Which of P, Q, G, T1 and T2 are needed: 10 electrons in 8 orbitals of TiCl(SH)₂⁺

TiCl(SH)₂⁺, trigonal planar at the metal. Bond lengths in Å: Ti–S3 2.29; S3–H4 1.34. We keep 10 electrons in 8 atom-centred combinations of RHF/def2-SVP orbitals, and freeze the other 62. They are 1 = sp(S3→H4), 2 = s(H4), 3 = sp(S3), 4 = d(Ti→S3), 5 = sp(S3→Ti), 6 = p(S3), 7 = p(S5), 8 = sd(Ti).

H = Σ h_pq E_pq + ½ Σ (pq|rs)(E_pq E_rs − δ_qr E_ps), where E_pq = a_p†a_q + b_p†b_q, and a and b annihilate up and down electrons. Our bounds are for this finite model, defined by these rounded integrals, with h_pq = h_qp, (pq|rs) = (qp|rs) = (rs|pq) and all others zero. Repulsion integrals under 6 were replaced by their mean field. All energies are in millihartree.
h11 = −3923, h22 = −3177, h33 = −3937, h44 = −2800, h55 = −3852, h66 = −3592, h77 = −2195, h88 = −2518, h12 = −356, h13 = −209, h14 = 30, h15 = −128, h18 = −11, h23 = −88, h24 = 24, h25 = −45, h27 = 3, h28 = −28, h34 = 96, h35 = −245, h36 = 1, h37 = 7, h38 = −31, h45 = 297, h46 = 6, h47 = 40, h48 = −74, h56 = −11, h57 = 16, h58 = −25, h67 = −24, h68 = −2, h78 = −15
(11|11) = 594, (11|22) = 433, (11|33) = 457, (11|44) = 228, (11|55) = 451, (11|66) = 429, (11|77) = 137, (11|88) = 204, (22|22) = 796, (22|33) = 290, (22|44) = 188, (22|55) = 311, (22|66) = 304, (22|77) = 125, (22|88) = 178, (33|33) = 563, (33|44) = 216, (33|55) = 420, (33|66) = 421, (33|77) = 133, (33|88) = 195, (44|44) = 594, (44|55) = 305, (44|66) = 258, (44|77) = 229, (44|88) = 452, (55|55) = 515, (55|66) = 413, (55|77) = 160, (55|88) = 254, (66|66) = 424, (66|77) = 150, (66|88) = 226, (77|77) = 453, (77|88) = 211, (88|88) = 434
(12|12) = 17, (13|13) = 58, (15|15) = 43, (16|16) = 37, (23|23) = 8, (35|35) = 52, (36|36) = 67, (45|45) = 18, (48|48) = 23, (56|56) = 39
(11|12) = 24, (11|13) = 60, (11|15) = 21, (11|18) = 6, (11|34) = −12, (11|45) = −26, (11|56) = 9, (11|57) = 6, (22|12) = 31, (22|13) = 51, (22|14) = −7, (22|15) = 24, (22|18) = 8, (22|23) = −40, (22|25) = −8, (22|27) = 6, (22|28) = −6, (22|35) = −12, (22|45) = −18, (33|12) = −16, (33|13) = −8, (33|15) = −28, (33|23) = 22, (33|34) = −18, (33|35) = −11, (33|38) = 10, (33|45) = −17, (33|46) = 6, (33|56) = 10, (33|57) = 7, (44|13) = −12, (44|14) = 6, (44|15) = 12, (44|34) = 25, (44|35) = 33, (44|38) = −7, (44|45) = 14, (44|46) = −11, (44|48) = 59, (44|56) = −7, (44|57) = −10, (44|67) = 11, (44|78) = 13, (55|15) = 27, (55|34) = −8, (55|35) = 50, (55|45) = −45, (55|47) = 6, (55|48) = 14, (66|13) = 17, (66|15) = 11, (66|34) = −8, (66|35) = 24, (66|45) = −25, (66|48) = 9, (66|56) = 8, (77|34) = 7, (77|35) = 11, (77|45) = 8, (77|56) = −11, (88|13) = −11, (88|15) = 8, (88|34) = 18, (88|35) = 24, (88|38) = −8, (88|45) = 11, (88|46) = −8, (88|48) = 40, (88|56) = −7, (88|57) = −8, (88|67) = 9, (88|78) = 10
(12|13) = 13, (12|15) = 8, (13|23) = −14, (13|35) = −28, (15|23) = −6, (15|35) = 8, (15|45) = −7, (16|36) = 22, (16|56) = 11, (35|45) = −12, (36|46) = −6, (36|56) = 24, (46|56) = −6

We want the energy E of the lowest singlet to within 0.7. In which order should the standard conditions be added, and which make others redundant? The variational 2-RDM (two-electron reduced density matrix) lower bound, or bootstrap, is a semidefinite program. Its unknowns are the one- and two-body moments (expectation values), and it minimizes ⟨H⟩ under conditions that the true state meets. The moments that it finds, the minimizer, need not be those of any state. They can be taken real, and averaged over spin rotations. They obey the sum rules ⟨N⟩ = 10, ⟨E_pq N⟩ = 10⟨E_pq⟩ and ⟨S²⟩ = 0, with ⟨b_p†a_q S₊⟩ = 0 since S₊ = Σ a_p†b_p annihilates a singlet. The usual conditions are ⟨O†O⟩ ≥ 0 for every O that removes two electrons (the P condition), adds two (Q) or moves one (G), and each splits into a singlet and a triplet block by the spin of O. We start with Q alone. We leave aside doublet T2, which is by far the largest block. At each step we try several further conditions, and keep the cheapest that meets the target, or else the cheapest that gains at least three quarters as much as the best.

For orbital 1, say, α1 = a1†a1, β1 = b1†b1, α1′ = 1 − α1, n1 = E11, m1 = 2 − n1, q1 = n1 − 1, S1 is its spin, and s1 and d1 project on single and double occupation. A configuration lists the number of electrons in each orbital. The upper bound comes from a trial state, here the lowest singlet eigenvector, at −21377.039. Its main configurations, with their weights rounded down, are 11211220 26.9%, 11202220 17.7%, 20211220 13.3%, 20202220 7.6%, 11212210 6.9%, 02211220 6.1%. Numbers are computed in floating point unless they are called proved. Proved bounds are rounded outwards. Unproved energies and gains can be off by 1 in their last digit, as we round them so that they add up. Working uses the printed numbers, an expectation value given without working uses the unrounded moments, and a 0 may be a small number rounded.

Step 1. Q alone gives −23602.239, which leaves a gap of 2225.200. We show a few of the moments, rounded, in units of 10⁻³. We mostly pick ones that differ a lot from the trial state's, or that a test below depends on.
moment | meaning | trial state | minimizer
n8 | electrons in sd(Ti) | 20 | 1686
q2q4 | excess electrons in s(H4) times excess electrons in d(Ti→S3) | 17 | 5190
q4n8 | excess electrons in d(Ti→S3) times electrons in sd(Ti) | −13 | −3428
S2·S4 | spin correlation of s(H4) and d(Ti→S3) | 9 | −1319
E21 | an electron from sp(S3→H4) to s(H4) | 967 | 1372
E84 | an electron from d(Ti→S3) to sd(Ti) | 63 | −893
E21q4 | an electron from sp(S3→H4) to s(H4), times excess electrons in d(Ti→S3) | −220 | −4479
Against the trial state, the minimizer changes the terms of H that move no electrons by −1892.06. Among the others, it saves most on moving an electron from sp(S3→H4) to s(H4) (−203.53), then an electron from d(Ti→S3) to sd(Ti) (−121.69).

To find the numbered tests, we scan thousands of simple inequalities at the minimizer, and pick a few that it breaks, favouring short ones with a large estimated gain.

(1) An odd number of electrons in sp(S3→H4), s(H4), d(Ti→S3) and sd(Ti) leaves a net spin. With Y = q1 + q2 − q4 − n8 + 2 and T = S1 + S2 + S4 + S8, Y + 2Tz is odd, so its square is at least 1, and averaging over rotations gives 3Y² + 4T² ≥ 3.
⟨Y²⟩ = ⟨7 + 4 q1 + 4 q2 − 4 q4 − 3 n8 − s1 − s2 − s4 + 2 d8 + 2 q1q2 − 2 q1q4 − 2 q1n8 − 2 q2q4 − 2 q2n8 + 2 q4n8⟩ = 7000 + 4(85) + 4(−1061) − 4(−1561) − 3(1686) − 915 − 2061 − 2559 + 2(687) + 2(−1975) − 2(1410) − 2(373) − 2(5190) − 2(−1404) + 2(−3428) = −21823
⟨T²⟩ = ⟨¾ s1 + ¾ s2 + ¾ s4 + ¾ s8 + 2 S1·S2 + 2 S1·S4 + 2 S1·S8 + 2 S2·S4 + 2 S2·S8 + 2 S4·S8⟩ = ¾(915) + ¾(2061) + ¾(2559) + ¾(313) + 2(0) + 2(−586) + 2(−76) + 2(−1319) + 2(−156) + 2(0) = 112
⟨3Y² + 4T² − 3⟩ = 3(−21823) + 4(112) − 3000 = −68021, which is impossible. The trial state gives 14538.

(2) This tests the amplitude for moving an electron from sp(S3→H4) to s(H4) with the G operators u = b4†a1 and v = b4†a2.
⟨u†u⟩ = ⟨α1β4′⟩ = ⟨α1 − α1β4⟩ = 543 − 429 = 114
⟨v†v⟩ = ⟨α2β4′⟩ = ⟨α2 − α2β4⟩ = −30 − 1332 = −1362, which is already impossible
⟨u†v⟩ = ⟨a2†a1 − a2†a1β4⟩ = 686 − (−1070) = 1756
For O = u − v, ⟨O†O⟩ = 114 + (−1362) − 2(1756) = −4760, which is impossible. The trial state gives 17.9.

Erdahl's T1 condition is ⟨O†O + OO†⟩ ≥ 0 for any sum O of products of three annihilators. The three-body terms cancel. T2 is like T1, but for products of a creator followed by two annihilators. Doublet or quartet limits O to that spin.
A condition's cost is its number of Lagrange multipliers: one for an equation or inequality, and r(r + 1)/2 for each spin block with r rows, which makes 6304 for P, Q and G. Its least eigenvalue is that of its matrix at the current minimizer, in the moments' units, with a row for each distinct product of operators. Its gain is the rise in the bound when we add it and solve again.
condition | cost | least eigenvalue | gain
singlet P | 666 | −1999 | 1737.763
triplet P | 406 | −500 | 1323.231
singlet G | 2080 | −5998 | 2210.457
triplet G | 2080 | −2999 | 1854.357
doublet T1 | 14196 | −1999 | 2211.857
quartet T1 | 1596 | −500 | 1325.623
quartet T2 | 25200 | −2999 | 2197.607
We keep singlet P, and the gap falls to 487.437.

Step 2.
moment | meaning | trial state | minimizer
n8 | electrons in sd(Ti) | 20 | 789
q4n8 | excess electrons in d(Ti→S3) times electrons in sd(Ti) | −13 | −1916
S4·S8 | spin correlation of d(Ti→S3) and sd(Ti) | 1 | −301
E43 | an electron from sp(S3) to d(Ti→S3) | 27 | −135
E53 | an electron from sp(S3) to sp(S3→Ti) | 41 | 226

(3) This tests the amplitude for moving an electron from d(Ti→S3) to sp(S3→Ti) with the P operators u = a4a8 and v = a5a8.
⟨u†u⟩ = ⟨α4α8⟩ = −382, which is already impossible
⟨v†v⟩ = ⟨α5α8⟩ = 456
⟨u†v⟩ = ⟨a5†a4α8⟩ = −202
For O = 4u + v, ⟨O†O⟩ = 16(−382) + 456 + 8(−202) = −7272, which is impossible. The trial state gives 14.1.

(4) This tests the amplitude for moving an electron from d(Ti→S3) to sp(S3→Ti) with the T1 operators u = a4a7a8, v = a5a7a8 and w = a3a7a8, writing (u,v) for ⟨u†v + vu†⟩.
(u,u) = ⟨α4α7α8 + α4′α7′α8′⟩ = ⟨α7′ − α4α7′ + α4α8 − α7′α8⟩ = 47 − 45 + (−382) − 44 = −424, which is already impossible
(v,v) = ⟨α5α7α8 + α5′α7′α8′⟩ = ⟨α7′ − α5α7′ + α5α8 − α7′α8⟩ = 47 − 20 + 456 − 44 = 439
(w,w) = ⟨α3α7α8 + α3′α7′α8′⟩ = ⟨α8 + α3′α7′ − α3′α8 − α7′α8⟩ = 395 + 2 − (−25) − 44 = 378
(u,v) = ⟨−a5†a4α7′ + a5†a4α8⟩ = −(−5) + (−202) = −197
(u,w) = ⟨−a4†a3α7′ + a4†a3α8⟩ = −0 + (−87) = −87
(v,w) = ⟨−a5†a3α7′ + a5†a3α8⟩ = −3 + (−88) = −91
For O = 8u + 2v + w, (O,O) = 64(−424) + 4(439) + 378 + 32(−197) + 16(−87) + 4(−91) = −33062, which is impossible. The trial state gives 22.3.

condition | cost | least eigenvalue | gain
triplet P | 406 | −467 | 188.588
singlet G | 2080 | −1306 | 479.011
triplet G | 2080 | −367 | 224.841
doublet T1 | 14196 | −710 | 477.897
quartet T1 | 1596 | −488 | 437.018
quartet T2 | 25200 | −738 | 477.303
We keep quartet T1, and the gap falls to 50.419.

Step 3.
moment | meaning | trial state | minimizer
n8 | electrons in sd(Ti) | 20 | 710
q1q5 | excess electrons in sp(S3→H4) times excess electrons in sp(S3→Ti) | 32 | −243
q5m6 | excess electrons in sp(S3→Ti) times holes in p(S3) | 4 | 316
S6·S8 | spin correlation of p(S3) and sd(Ti) | 0 | −267
E13 | an electron from sp(S3) to sp(S3→H4) | −7 | 52

(5) X = α1 + β1 + α5 + β5 − α6′ − 2 takes integer values, so X(X − 1) ≥ 0.
⟨½X(X − 1)⟩ = ⟨3 − 2 α1 − 2 β1 − 2 α5 − 2 β5 + 3 α6′ + α1β1 + α1α5 + β1α5 + α1β5 + β1β5 − α1α6′ − β1α6′ + α5β5 − α5α6′ − β5α6′⟩ = 3000 − 2(562) − 2(562) − 2(688) − 2(688) + 3(186) + 215 + 318 + 311 + 311 + 318 − 163 − 168 + 404 − 168 − 176 = −240, which is impossible. The trial state gives 228.

(6) This tests the amplitude for moving an electron from d(Ti→S3) to sp(S3→Ti) with the T1 operators u = a4a8b8 and v = a5a8b8.
(u,u) = ⟨α4α8β8 + α4′α8′β8′⟩ = ⟨1 − α4 − α8 − β8 + α4α8 + α4β8 + α8β8⟩ = 1000 − 393 − 355 − 355 + 30 + 26 + 1 = −46, which is already impossible
(v,v) = ⟨α5α8β8 + α5′α8′β8′⟩ = ⟨1 − α5 − α8 − β8 + α5α8 + α5β8 + α8β8⟩ = 1000 − 688 − 355 − 355 + 301 + 334 + 1 = 238
(u,v) = ⟨−a5†a4 + a5†a4α8 + a5†a4β8⟩ = −(−337) + (−75) + (−76) = 186
For O = 2u − v, (O,O) = 4(−46) + 238 − 4(186) = −690, which is impossible. The trial state gives 1061.

condition | cost | least eigenvalue | gain
triplet P | 406 | 4.0 | 0.000
singlet G | 2080 | −423 | 45.995
triplet G | 2080 | −156 | 13.745
doublet T1 | 14196 | −224 | 43.712
quartet T2 | 25200 | −253 | 45.629
The last addition has cut the gain of triplet P from 188.588 to 0.000. We keep singlet G, and the gap falls to 4.424.

Step 4. The unit is now 10⁻⁴.
moment | meaning | trial state | minimizer
S1·S2 | spin correlation of sp(S3→H4) and s(H4) | −4348 | −4455
S1·S5 | spin correlation of sp(S3→H4) and sp(S3→Ti) | 99 | 291
S2·S4 | spin correlation of s(H4) and d(Ti→S3) | 86 | 247
E13 | an electron from sp(S3) to sp(S3→H4) | −73 | −57
E53 | an electron from sp(S3) to sp(S3→Ti) | 412 | 425
Against the trial state, the minimizer changes the terms of H that move no electrons by −1.99. Among the others, it saves most on moving an electron from sp(S3) to sp(S3→H4) (−0.73), then an electron from sp(S3) to sp(S3→Ti) (−0.54), then a pair from sp(S3) to sp(S3→H4) (−0.47).

(7) This tests the spins and occupations of sp(S3→H4), s(H4) and sp(S3→Ti) with the T1 operators u = a1a2b5 and v = b1a2a5.
(u,u) = ⟨α1α2β5 + α1′α2′β5′⟩ = ⟨1 − α1 − α2 − β5 + α1α2 + α1β5 + α2β5⟩ = 10000 − 5642 − 4356 − 6909 + 18 + 3748 + 3126 = −15, which is already impossible
(v,v) = ⟨β1α2α5 + β1′α2′α5′⟩ = ⟨1 − β1 − α2 − α5 + β1α2 + β1α5 + α2α5⟩ = 10000 − 5642 − 4356 − 6909 + 2988 + 3748 + 2958 = 2787
(u,v) = ⟨−a1†b5†b1a5⟩ = 194
For O = 12u − v, (O,O) = 144(−15) + 2787 − 24(194) = −4029, which is impossible. The trial state gives 3654.

(8) This tests the spins and occupations of sp(S3→H4), s(H4) and sp(S3→Ti) with the T2 operators u = b1†a1a2, v = b2†a1a2 and w = b5†a2a5.
(u,u) = ⟨α1β1′α2 + α1′β1α2′⟩ = ⟨β1 − α1β1 + α1α2 − β1α2⟩ = 5642 − 2688 + 18 − 2988 = −16, which is already impossible
(v,v) = ⟨α1α2β2′ + α1′α2′β2⟩ = ⟨β2 + α1α2 − α1β2 − α2β2⟩ = 4356 + 18 − 2988 − 1386 = 0
(w,w) = ⟨α2α5β5′ + α2′α5′β5⟩ = ⟨β5 + α2α5 − α2β5 − α5β5⟩ = 6909 + 2958 − 3126 − 4359 = 2382
(u,v) = ⟨b2†b1 − b2†b1α1 − b2†b1α2⟩ = 4818 − 2792 − 2004 = 22
(u,w) = ⟨a1†b5†b1a5⟩ = −194
(v,w) = ⟨a5†b2†b5a1⟩ = 35
For O = 10u − 6v + w, (O,O) = 100(−16) + 36(0) + 2382 − 120(22) + 20(−194) − 12(35) = −6158, which is impossible. The trial state gives 2213.

condition | cost | least eigenvalue | gain
triplet P | 406 | 6.6 | 0.000
triplet G | 2080 | −122 | 2.329
doublet T1 | 14196 | −110 | 3.203
quartet T2 | 25200 | −137 | 3.688
We keep doublet T1, and the gap falls to 1.221.

Step 5.
moment | meaning | trial state | minimizer
S1·S2 | spin correlation of sp(S3→H4) and s(H4) | −4348 | −4362
S1·S5 | spin correlation of sp(S3→H4) and sp(S3→Ti) | 99 | 180
S2·S5 | spin correlation of s(H4) and sp(S3→Ti) | −105 | −187
E13² | a pair from sp(S3) to sp(S3→H4) | −188 | −233
E52E14 | electrons from s(H4) to sp(S3→Ti) and from d(Ti→S3) to sp(S3→H4) | 3998 | 4179

(9) This tests the amplitude for moving an electron from sp(S3→H4) to s(H4) with the T2 operators u = b2†a1a2, v = b1†a1a2 and w = b5†a2a4.
(u,u) = ⟨α1α2β2′ + α1′α2′β2⟩ = ⟨β2 + α1α2 − α1β2 − α2β2⟩ = 12
(v,v) = ⟨α1β1′α2 + α1′β1α2′⟩ = ⟨β1 − α1β1 + α1α2 − β1α2⟩ = 14
(w,w) = ⟨α2α4β5′ + α2′α4′β5⟩ = ⟨β5 + α2α4 − α2β5 − α4β5⟩ = 2339
(u,v) = ⟨b2†b1 − b2†b1α1 − b2†b1α2⟩ = 10
(u,w) = ⟨a1†b5†b2a4⟩ = 96
(v,w) = ⟨a1†b5†b1a4⟩ = −46
For O = 17u − 14v − w, (O,O) = 289(12) + 196(14) + 2339 − 476(10) − 34(96) + 28(−46) = −761, which is impossible. The trial state gives 3261.

condition | cost | least eigenvalue | gain
triplet P | 406 | 1.6 | 0.000
triplet G | 2080 | −23 | 0.302
quartet T2 | 25200 | −24 | 0.733
We keep quartet T2, and the gap falls to 0.488.

That meets the target. Have later blocks made earlier ones redundant? We try without each, as long as one of P, Q and G stays whole to keep the moments bounded.
without | cost saved | gap
singlet P | 666 | 0.504
quartet T1 | 1596 | 0.675
singlet G | 2080 | 3.020
doublet T1 | 14196 | 0.736
quartet T2 | 25200 | 1.221
We drop quartet T1, the most costly that the target can spare.

without | cost saved | gap
singlet P | 666 | 0.719
singlet G | 2080 | 5.114
doublet T1 | 14196 | 0.922
quartet T2 | 25200 | 1.625
The target needs each of these.

T2′ extends T2 by letting each of its two squares add its own single annihilators, on any of the same orbitals, to O.
We are left with singlet Q, triplet Q, singlet P, singlet G, doublet T1 and quartet T2, which cost 43214 and leave 0.675. For comparison, P, Q and G leave 2.790, and all nine blocks leave 0.467. Adding all of T2′ to those, at a cost of 164856, would leave 0.036.

For the conditions that we kept, the Lagrange multipliers write H as a constant plus terms with nonnegative expectation values (a sum-of-squares certificate, too long to print). Rounding them and the trial state, checking in exact arithmetic and rounding the result outwards proves −21377.714 ≤ E ≤ −21377.039.
Evaluating the certificate in the trial state shows where the remaining gap is, rounded so as to add up: 0.071 in singlet Q, 0.006 in triplet Q, 0.019 in singlet P, 0.187 in singlet G, 0.143 in doublet T1 and 0.249 in quartet T2.